Bound states of a waveguide dead end with one lead

A B ·
C D →

A to D are unit squares. The arrow continues its row or column to infinity. With hard walls, bound the eigenvalues λₙ of −∇² below the continuum.

Bounds are rounded outwards (lower ones down, upper ones up). Gaps and binding energies come from the printed numbers.

The lead is 1 wide, so the continuum's edge is π² = 9.869604. Cutting off the lead and separating these pieces, with Neumann conditions on all sides that aren't entirely wall, can only lower any level that lies below the edge:

piece | size | hard on | levels/π²
ABCD | 2×2 | left, bottom, top | (1/4)² + (1/2)² = 5/16; (3/4)² + (1/2)² = 13/16; too high: (1/4)² + 1 = 17/16

With two values below 1, at most two levels lie there. Hard walls around ABCD (2×2, with 1/2) prove at least one.

Cut each lead off. A hard wall at the cut raises the levels. A Robin wall with the coefficient κ = √(t − ε), where t is that lead's threshold, can only lower any level that lies below the energy ε. With ε at the edge, finite elements (Lehmann–Goerisch from below, Ritz from above) bracket the count:

lead kept, in widths | Robin levels ≥ | hard levels ≤ | count | time
0 | 4.415, 9.586, 12.28 | 4.935, 12.34 | 1 to 2 | 0.3 s
1/2 | 4.676, 9.758, 12.31 | 4.722, 10.85 | 1 to 2 | 0.2 s
3/2 | 4.698, 9.799, 11.39 | 4.700, 10.15 | 1 to 2 | 0.2 s

Putting ε at each level gives the lower bounds below, and trial tails that decay at the rate κ give the upper ones. Binding is the edge minus the upper bound.

n | κ | lower | upper | binding/edge | gap/binding
1 | 2.273 | 4.69906 | 4.69908 | 52.4% | 0.00039%
2 | 0.15 | 9.84696 | 9.84708 | 0.23% | 0.53%

So exactly two levels lie below the edge, and the hard walls miss one. The maps give the trial probabilities in percent (uncertified), with the sign of ψ, or ± where both signs matter.

n = 1, with 1% in the lead:
22 24
23 30

n = 2, with 75% in the lead:
 −7  ±1
 −3 +14